A wire network of eight cells at flux 1/8 per square

· 1 2 3 3
4 5 6 · ·
7 5 8 · ·

Equal digits mark the unit squares of one cell, and thin wires follow the cells' outlines. With f = 1/8 flux quanta per square, bound the lowest eigenvalue λ of (−i d/ds − a)², where a is the vector potential along a wire and junctions are Kirchhoff. In a superconductor, λ sets the Little–Parks shift of Tc.

Bounds are rounded outwards (lower ones down, upper ones up). Percentages come from the printed bounds.

From the picture's lower left corner, the junctions are at A(2, 3), B(3, 3), C(1, 2), D(2, 2), E(3, 2), F(0, 1), G(1, 1), H(2, 1), I(3, 1), J(1, 0), K(2, 0). A ring of length P whose flux is δ from an integer costs at least (2πδ/P)². Share out each wire's kinetic energy among rings:

cells enclosed | wires | P | flux | level | share | share×level ≥
3 | BE BE′ | 6 | 1/4 | π²/144 | 1/2 | 0.0342
8 | HI HK IK | 4 | 1/8 | π²/256 | 1/6 | 0.0064
1, 2 | AB AC BE CD DE | 6 | 1/4 | π²/144 | 1/6 | 0.0114
4, 7 | CF CG FJ GJ | 6 | 1/4 | π²/144 | 1/2 | 0.0342
1, 2, 3 | AB AC BE′ CD DE | 10 | 1/2 | π²/100 | 1/3 | 0.0328
1, 4, 5 | AC AD CF DH FG GJ HK JK | 10 | 1/2 | π²/100 | 1/6 | 0.0164
2, 3, 6 | AB AD BE′ DH EI HI | 10 | 1/2 | π²/100 | 1/6 | 0.0164
2, 6, 8 | AB AD BE DH EI HK IK | 8 | 3/8 | 9π²/1024 | 1/3 | 0.0289
4, 5, 6 | CD CF DE EI FG GJ HI HK JK | 10 | 1/2 | π²/100 | 1/6 | 0.0164
5, 7, 8 | CD CG DH FG FJ HI IK JK | 10 | 1/2 | π²/100 | 1/3 | 0.0328
1, 5, 6, 7 | AC AD CG DE EI FG FJ HI HK JK | 12 | 5/8 | π²/256 | 1/6 | 0.0064
1, 4, 5, 6, 8 | AC AD CF DE EI FG GJ IK JK | 12 | 3/4 | π²/576 | 1/6 | 0.0028

No wire's shares may exceed 1 in all, and each wire collects share×level from every ring through it. The phase θ is for later.

wire | cells beside it | ℓ | θ = 2πf∫x dy | share used | cost per probability
AB | 2 | 1 | 0 | 1 | 0.0114 + 0.0328 + 0.0164 + 0.0289 = 0.0895
AC | 1 | 2 | −π/4 | 1 | 0.0114 + 0.0328 + 0.0164 + 0.0064 + 0.0028 = 0.0698
AD | 1, 2 | 1 | −π/2 | 1 | 0.0164 + 0.0164 + 0.0289 + 0.0064 + 0.0028 = 0.0709
BE | 2, 3 | 1 | −3π/4 | 1 | 0.0342 + 0.0114 + 0.0289 = 0.0745
BE′ | 3 | 5 | −5π/4 | 1 | 0.0342 + 0.0328 + 0.0164 = 0.0834
CD | 1, 5 | 1 | 0 | 1 | 0.0114 + 0.0328 + 0.0164 + 0.0328 = 0.0934
CF | 4 | 2 | 0 | 1 | 0.0342 + 0.0164 + 0.0164 + 0.0028 = 0.0698
CG | 4, 5 | 1 | −π/4 | 1 | 0.0342 + 0.0328 + 0.0064 = 0.0734
DE | 2, 6 | 1 | 0 | 1 | 0.0114 + 0.0328 + 0.0164 + 0.0064 + 0.0028 = 0.0698
DH | 5, 6 | 1 | −π/2 | 1 | 0.0164 + 0.0164 + 0.0289 + 0.0328 = 0.0945
EI | 6 | 1 | −3π/4 | 1 | 0.0164 + 0.0289 + 0.0164 + 0.0064 + 0.0028 = 0.0709
FG | 4, 7 | 1 | 0 | 1 | 0.0164 + 0.0164 + 0.0328 + 0.0064 + 0.0028 = 0.0748
FJ | 7 | 2 | 0 | 1 | 0.0342 + 0.0328 + 0.0064 = 0.0734
GJ | 5, 7 | 1 | −π/4 | 1 | 0.0342 + 0.0164 + 0.0164 + 0.0028 = 0.0698
HI | 6, 8 | 1 | 0 | 1 | 0.0064 + 0.0164 + 0.0164 + 0.0328 + 0.0064 = 0.0784
HK | 5, 8 | 1 | −π/2 | 1 | 0.0064 + 0.0164 + 0.0289 + 0.0164 + 0.0064 = 0.0745
IK | 8 | 2 | −3π/4 | 1 | 0.0064 + 0.0289 + 0.0328 + 0.0028 = 0.0709
JK | 5 | 1 | 0 | 1 | 0.0164 + 0.0164 + 0.0328 + 0.0064 + 0.0028 = 0.0748

The cheapest wire bounds the whole, so λ ≥ 0.0698, set by AC, CF, DE and GJ. From above, London's trial state has constant modulus. If its phase winds (0, 0, 0, 0, 0, 0, 0, 0) times around the cells, its loop currents 2πj obey Kirchhoff's equations, with lengths as resistances and winding − flux as the source:

4j₁ − j₂ − j₅ = −1/8
−j₁ + 4j₂ − j₃ − j₆ = −1/8
−j₂ + 6j₃ = −1/4
4j₄ − j₅ − j₇ = −1/8
−j₁ − j₄ + 6j₅ − j₆ − j₇ − j₈ = −1/4
−j₂ − j₅ + 4j₆ − j₈ = −1/8
−j₄ − j₅ + 4j₇ = −1/8
−j₅ − j₆ + 4j₈ = −1/8

Thus j ≈ (−0.0827, −0.0922, −0.0570, −0.0795, −0.1136, −0.1041, −0.0795, −0.0857), and Σj×(right side) ≈ 0.1081. Times 4π², over the total length 26, this gives λ ≤ 0.1642. The windings (0, 0, 0, 0, 1, 0, 0, 0) give the next-lowest value, 0.1712.

Solving on each wire gives an exact count. The levels below k² number Σ⌊kℓ/π⌋ plus the negative pivots of the Hermitian matrix with diagonal Σ cot kℓ and off-diagonals −Σexp(iθ)/sin kℓ.

Here every kℓ is below π, so only the pivots count.

k | pivots, A to K | count
0.3713 | 6.23, 3.62, 6.85, 6.92, 3.37, 4.30, 3.48, 5.67, 1.58, 0.458, 0.023 | 0
0.3714 | 6.22, 3.62, 6.84, 6.92, 3.37, 4.30, 3.48, 5.67, 1.58, 0.447, −0.0069 | 1

The count gives 0.137863 ≤ λ ≤ 0.137938. The rings reach 51% of that upper bound, and London's exceeds it by 19%.

The three methods at this and other fields:

flux f | rings' bound, best shares | λ | London's bound | windings
1/12 | 0.0407 | 0.0708 to 0.0709 | 0.0730 | (0, 0, 0, 0, 0, 0, 0, 0)
1/8 | 0.0750 | 0.137863 to 0.137938 | 0.165 | (0, 0, 0, 0, 0, 0, 0, 0)
1/6 | 0.0867 | 0.169 to 0.170 | 0.184 | (0, 0, 0, 0, 1, 0, 0, 0)
1/4 | 0.138 | 0.236 to 0.237 | 0.260 | (0, 0, 1, 0, 1, 0, 0, 0)
1/3 | 0.0906 | 0.232 to 0.233 | 0.386 | (0, 0, 1, 0, 1, 1, 0, 0)
5/12 | 0.0482 | 0.189 to 0.191 | 0.456 | (0, 0, 1, 0, 1, 1, 1, 0)
1/2 | 0.111 | 0.172 to 0.173 | 0.436 | (0, 1, 1, 0, 1, 0, 1, 1)